A particle on a graph of six sites and nine bonds with two leads

A particle hops with amplitude −1 along the bonds 1–2, 1–3, 2–4, 2–5, 3–4, 3–5, 4–5, 4–6, 5–6, and along semi-infinite chains: one at site 2 and one at site 5. The graph's sites have energies ε, and the chains' sites 0. Is the bottom of the spectrum, E₀, a bound state below the band edge −2?
  (a) ε = (0, 0, 0, 0, 1, 1)
  (b) ε = (1, 0, 1, 1, 0, 1)
  (c) ε = (0, 0, 0, 0, 0, 0)
  (d) ε = (−1, 1, −1, −1, −1, 0)

Bounds are rounded outwards (lower ones down, upper ones up). Percentages come from the rounded numbers as printed.

(a) No hopping is positive, so for any positive ψ, H minus the ratios Hψ/ψ is a sum of squares. The least ratio is therefore a lower bound, even if ψ is not normalizable. Let ψ change by a factor x with each step out along a chain, where the ratio is then −x − 1/x. With x = 3/8 and ψ = (16, 26, 23, 29, 25, 14), Hψ on the graph is
  −26 − 23 = −49, −16 − 29 − 25 − 39/4 = −319/4, −16 − 29 − 25 = −70, −26 − 23 − 25 − 14 = −88, 25 − 26 − 23 − 29 − 14 − 75/8 = −611/8, 14 − 29 − 25 = −40
The least ratio is −319/104 there and −73/24 outside, so E₀ ≥ −319/104 ≥ −3.0674.

For an upper bound, take x = 3/8 and ψ = (5, 8, 7, 9, 8, 4). A chain at site i has the amplitudes ψᵢx, ψᵢx², …, which add ψᵢ²x²/(1 − x²) to the squared norm and −2ψᵢ²x/(1 − x²) to the energy. Over the chains Σψᵢ² = 128, so ⟨H⟩ = [−2(40 + 35 + 72 + 64 + 63 + 56 + 72 + 36 + 32) + 64 + 16 − 128·(48/55)]/[299 + 128·(9/55)] ≤ −3.0371. As that is below −2, the particle binds.

Hence −3.0674 ≤ E₀ ≤ −3.0371, a gap of 2.9% of the trial state's binding energy (3.0371 − 2 = 1.0371). Numerically (uncertified) E₀ ≈ −3.0392, so the lower bound has 93% of the slack.

(b) With x = 2/5 and ψ = (10, 23, 15, 20, 28, 13), Hψ is
  10 − 23 − 15 = −28, −10 − 20 − 28 − 46/5 = −336/5, 15 − 10 − 20 − 28 = −43, 20 − 23 − 15 − 28 − 13 = −59, −23 − 15 − 20 − 13 − 56/5 = −411/5, 13 − 20 − 28 = −35
The least ratio is −59/20 there and −29/10 outside, so E₀ ≥ −2.95.

For an upper bound, take x = 2/5 and ψ = (3, 7, 5, 6, 9, 4). Over the chains Σψᵢ² = 130, so ⟨H⟩ = [−2(21 + 15 + 42 + 63 + 30 + 45 + 54 + 24 + 36) + 9 + 25 + 36 + 16 − 130·(20/21)]/[216 + 130·(4/21)] = −7327/2528 ≤ −2.8983. As that is below −2, the particle binds.

Hence −2.95 ≤ E₀ ≤ −2.8983, a gap of 5.8% of the trial state's binding energy (2.8983 − 2 = 0.8983). Numerically E₀ ≈ −2.9038, so the lower bound has 89% of the slack.

(c) With x = 1/3 and ψ = (11, 19, 17, 22, 24, 14), Hψ is
  −19 − 17 = −36, −11 − 22 − 24 − 19/3 = −190/3, −11 − 22 − 24 = −57, −19 − 17 − 24 − 14 = −74, −19 − 17 − 22 − 14 − 8 = −80, −22 − 24 = −46
The least ratio is −37/11 there and −10/3 outside, so E₀ ≥ −37/11 ≥ −3.3637.

For an upper bound, take x = 1/3 and ψ = (4, 7, 6, 8, 9, 5). Over the chains Σψᵢ² = 130, so ⟨H⟩ = [−2(28 + 24 + 56 + 63 + 48 + 54 + 72 + 40 + 45) − 130·(3/4)]/[271 + 130·(1/8)] = −10/3 ≤ −3.3333. As that is below −2, the particle binds.

Hence −3.3637 ≤ E₀ ≤ −3.3333, a gap of 2.3% of the trial state's binding energy (3.3333 − 2 = 1.3333). Numerically E₀ ≈ −3.3352, so the lower bound has 94% of the slack.

(d) With x = 2/7 and ψ = (6, 7, 11, 13, 14, 7), Hψ is
  −6 − 7 − 11 = −24, 7 − 6 − 13 − 14 − 2 = −28, −11 − 6 − 13 − 14 = −44, −13 − 7 − 11 − 14 − 7 = −52, −14 − 7 − 11 − 13 − 7 − 4 = −56, −13 − 14 = −27
The least ratio is −4 there and −53/14 outside, so E₀ ≥ −4.

For an upper bound, take x = 1/4 and ψ = (3, 3, 5, 6, 6, 3). Over the chains Σψᵢ² = 45, so ⟨H⟩ = [−2(9 + 15 + 18 + 18 + 30 + 30 + 36 + 18 + 18) − 9 + 9 − 25 − 36 − 36 − 45·(8/15)]/[124 + 45·(1/15)] = −505/127 ≤ −3.9763. As that is below −2, the particle binds.

Hence −4 ≤ E₀ ≤ −3.9763, a gap of 1.2% of the trial state's binding energy (3.9763 − 2 = 1.9763). Numerically E₀ ≈ −3.9826, so the lower bound has 73% of the slack.